Young-diagram inequalities for an SU(3) strip with two sites, one pentagon and one hexagon per cell

For each n ∈ ℤ, the sites aₙ and bₙ have three states (colours), P swaps two sites, and

H = Σₙ [P(aₙ, bₙ) + P(bₙ, aₙ₊₁) + P(aₙ, aₙ₊₂)].

Bound the ground-state energy per cell, e, in exact rationals.

Bounds and percentage ranges are rounded outwards (lower ends down, upper ends up), but values after ≈ are rounded to the nearest. The gap and percentages come from the printed bounds.

Averaged over n, let x = ⟨P(aₙ, bₙ) + P(bₙ, aₙ₊₁)⟩/2 and y = ⟨P(aₙ, aₙ₊₂)⟩, so that e = 2x + y. A block here is two groups of sites, with one coupling inside each and one between them. The sum P(A) of all swaps in a group equals Σ(column − row) over the boxes of its Young diagram, which has at most three rows and is written by row lengths. The swaps across are P(A; B) = P(A ∪ B) − P(A) − P(B), and α⊗β → γ gives the diagrams of A, B and A ∪ B. A block's lowest level, averaged over its images under the lattice's symmetries, is a linear inequality on the means, and a linear program combines these.

Single bonds give x ≥ −1 and y ≥ −1, so e ≥ −2 − 1 = −3. Such blocks of three gain nothing in x and y alone.

Blocks of four sites:
- P(a₁, b₂, b₃; a₃) is least for [21]⊗[1] → [211], at −2 − 0 = −2, so 2x + y ≥ −2 (the last optimum had −3).
Then e = (2x + y) ≥ −2. An optimal point is x = −2/3, y = −2/3. Such blocks of five or six gain nothing in x and y alone.

Bring in the uncoupled p = ⟨P(aₙ, aₙ₊₁)⟩, which must cancel in the end:
- P(a₁, b₂, b₃, a₅; a₃) is least for [22]⊗[1] → [221], at −2 − 0 = −2, tied with [31]⊗[1] → [311], so x + y ≥ −1 (was −4/3).
- P(a₁, a₂, b₂, b₃, a₅; a₃) is least for [32]⊗[1] → [321], at 0 − 2 = −2, tied with [41]⊗[1] → [411], so 2x + 2y + p ≥ −2.
- 2P(a₁, a₂; b₁) − P(a₁, a₂) is least for [11]⊗[1] → [111], at 2(−3 + 1) − (−1) = −3, tied with [2]⊗[1] → [21], so 4x − p ≥ −3.
Then e = (1/2)(x + y) + (1/4)(2x + 2y + p) + (1/4)(4x − p) ≥ −1/2 − 1/2 − 3/4 = −7/4 = −1.75. An optimal point is x = −3/4, y = −1/4, p = 0.

All two-group blocks of up to six among nine consecutive sites (ordered a₁, b₁, a₂, …), with 12 unknowns, stay at −7/4. The uncoupled p was picked with hindsight, by trying subsets of the means in this program's certificate.

From above, take products of antisymmetrized blocks. A swap is −1 inside one, and between blocks its mean is the chance of equal colours. Periods of 1, 2, 3 and 4 cells were searched.
- Single sites, repeated every three cells: give colour 1 to a₁, b₂, colour 2 to b₁, a₃ and colour 3 to a₂, b₃. Then x = 0 and y = 0, so e ≤ 0.
- Pairs, repeated every three cells: antisymmetrize b₁a₂ in colours {1, 2} and a₃b₃ in colours {1, 2}; give colour 3 to a₁, b₂. Then x = (4×0 − 2×1)/6 = −1/3 and y = (2×0 + 1/2)/3 = 1/6, so e ≤ −1/2 = −0.5.
- Up to three sites, repeated every three cells: antisymmetrize a₁b₁a₂ in a singlet and b₂a₃b₃ in a singlet. Then x = (−4×1 + 2×1/3)/6 = −5/9 and y = 1/3, so e ≤ −7/9 ≈ −0.7778.

Numerically, weighted clusters of 9 sites certify e ≥ −1.545 (0.6 s), and a matrix-product state of bond dimension 32 certifies e ≤ −1.376 (2 s). The gap between the rational bounds −7/4 and −7/9 is 0.972, about 41% of the best upper bound's depth below the infinite-temperature energy of 1. By the numerical bounds, the rational lower bound's own error is 21 to 39% of that gap.

The matrix-product state has x = −0.623, y = −0.129 and p = 0.227 (uncertified). Its excess over −7/4, which includes its own error, is the sum of each inequality's slack times its multiplier:

inequality | slack | multiplier | product
x + y ≥ −1 | 0.248 | 1/2 | 0.124
2x + 2y + p ≥ −2 | 0.723 | 1/4 | 0.181
4x − p ≥ −3 | 0.281 | 1/4 | 0.070

These products, from the rounded means, add up to 0.375.

With coupling J on the y bonds, e = 2x + Jy. Leaving out the uncoupled pairs, the inequalities above give:

J | optimal x, y | e ≥
0 to 2 | −1, 0 | −2
2 to 4 | 0, −1 | −J